Ground state of a quantum tree with six Dirichlet ends

The wires are AB, BC, BD, BE, DF, EG, GH, GI, IJ, IL, JK, KM, BO, DO, EO, GO, JO, KO of length 1. On each, the Hamiltonian is −d²/dx². At an end marked O, ψ = 0. At the vertices A to M, ψ is continuous and its outgoing slopes add up to zero. Bound the lowest level λ₁.

Bounds are rounded outwards (lower ones down, upper ones up), and the tabulated energies are rounded up. Gaps come from the printed bounds.

The total length is 18, and cutting AB, BC, DF, GH, IL or KM would isolate a part from O, so rearrangement onto an interval with one free end gives λ₁ ≥ π²/1296 ≥ 0.00761.

The torsion function w solves −w″ = 1. Its vertex values, named after the vertices, obey Σ(own − neighbour's)/ℓ = Σℓ/2, summed over a vertex's wires, of lengths ℓ:

2A − 2B = 1
−2A + 10B − 2C − 2D − 2E = 5
−2B + 2C = 1
−2B + 6D − 2F = 3
−2B + 6E − 2G = 3
−2D + 2F = 1
−E + 4G − H − I = 2
−2G + 2H = 1
−2G + 6I − 2J − 2L = 3
−2I + 6J − 2K = 3
−2J + 6K − 2M = 3
−2I + 2L = 1
−2K + 2M = 1

So (A, B, C, D, E, F, G, H, I, J, K, L, M) = (1343, 1136, 1343, 982, 977, 1189, 1174, 1381, 1510, 1018, 923, 1717, 1130)/414.

wire | ℓ | w, with x from the first end | maximum | ∫w | ∫w²
AB | 1 | 1343/414 − x²/2 | 3.244 at A | 3.0773 | 9.492
BC | 1 | 568/207 + x − x²/2 | 3.244 at C | 3.0773 | 9.492
BD | 1 | 568/207 + 53x/414 − x²/2 | 2.752 at x = 53/414 | 2.6413 | 6.989
BE | 1 | 568/207 + 8x/69 − x²/2 | 2.751 at x = 8/69 | 2.6353 | 6.958
DF | 1 | 491/207 + x − x²/2 | 2.872 at F | 2.7053 | 7.341
EG | 1 | 977/414 + 202x/207 − x²/2 | 2.836 at x = 202/207 | 2.6812 | 7.209
GH | 1 | 587/207 + x − x²/2 | 3.336 at H | 3.1691 | 10.065
GI | 1 | 587/207 + 181x/138 − x²/2 | 3.647 at I | 3.3249 | 11.111
IJ | 1 | 755/207 − 95x/138 − x²/2 | 3.647 at I | 3.1365 | 9.957
IL | 1 | 755/207 + x − x²/2 | 4.147 at L | 3.9807 | 15.868
JK | 1 | 509/207 + 56x/207 − x²/2 | 2.496 at x = 56/207 | 2.4275 | 5.899
KM | 1 | 923/414 + x − x²/2 | 2.729 at M | 2.5628 | 6.590
BO | 1 | 568/207 − 929x/414 − x²/2 | 2.744 at B | 1.4553 | 2.747
DO | 1 | 491/207 − 775x/414 − x²/2 | 2.372 at D | 1.2693 | 2.081
EO | 1 | 977/414 − 385x/207 − x²/2 | 2.360 at E | 1.2633 | 2.061
GO | 1 | 587/207 − 967x/414 − x²/2 | 2.836 at G | 1.5012 | 2.925
JO | 1 | 509/207 − 811x/414 − x²/2 | 2.459 at J | 1.3128 | 2.229
KO | 1 | 923/414 − 358x/207 − x²/2 | 2.229 at K | 1.1981 | 1.851

For a positive function, the least value of −w″/w is a lower bound (Barta), so λ₁ ≥ 1/max w ≥ 0.2411. As a trial state, w gives λ₁ ≤ ∫w/∫w² ≈ 43.419/120.87, at most 0.3593.

Grounding one more vertex (ψ = 0 there) gives a lowest level of at most λ₂. The new torsion function peaks at 4.041 for A, 3.867 for B, 4.041 for C, 4.055 for D, 67/19 for E, 4.104 for F, 73/26 for G, 3.450 for H, 103/34 for I, 3.155 for J, 3.569 for K, 3.134 for L and 3.873 for M. With G grounded it has A = 73/26, B = 30/13, C = 73/26, D = 28/13, E = 33/26, F = 69/26, H = 1/2, I = 15/8, J = 7/4, K = 15/8, L = 19/8, M = 19/8 and peaks at A and at C, so Barta gives λ₂ ≥ 0.356.

With more digits, the energy of w is 43.419082/120.86568 ≈ 0.3592342, and its variance is 18/120.86568 − 0.3592342² ≈ 0.019876. Temple's inequality needs λ₂ above that energy, so 0.356 is of no use with w. Each further step solves −v″ = w and replaces w by v. The table gives its energy and variance, and Temple's bound both with λ₂ ≥ 0.356 and with λ₂ ≥ 0.466, which an exact count of levels proves.

step | upper | variance | lower, with 0.356 | with 0.466 | smaller gap/upper | time so far
1 | 0.3593 | 0.019876 | no bound | 0.1730 | 52% | <1 ms
2 | 0.352396 | 0.000603 | 0.1850 | 0.3470 | 1.5% | 3 ms
3 | 0.35108 | 0.000169 | 0.3167 | 0.3496 | 0.42% | 5 ms
4 | 0.350572 | 7.05×10⁻⁵ | 0.33758 | 0.34996 | 0.17% | 8 ms

With the bound on λ₂ at 1.33 times the last energy, this converges slowly. On a wire of length ℓ, a solution of energy k² is fixed by its end values, which allows an exact count. The number of levels below k² is Σ⌊kℓ/π⌋ plus the number of negative Gaussian pivots of the vertex matrix with diagonal Σ cot kℓ and off-diagonals −1/sin kℓ.

Here every kℓ is below π, so only the pivots count.

k | pivots, A to M | count
0.5916 | 1.49, 5.28, 0.880, 3.44, 3.13, 0.460, 4.72, 0.807, 3.21, 3.46, 3.54, 0.120, 0.0020 | 0
0.5917 | 1.49, 5.28, 0.879, 3.43, 3.12, 0.459, 4.72, 0.807, 3.21, 3.46, 3.54, 0.119, −0.0021 | 1

The count alone gives 0.34999 ≤ λ₁ ≤ 0.35011.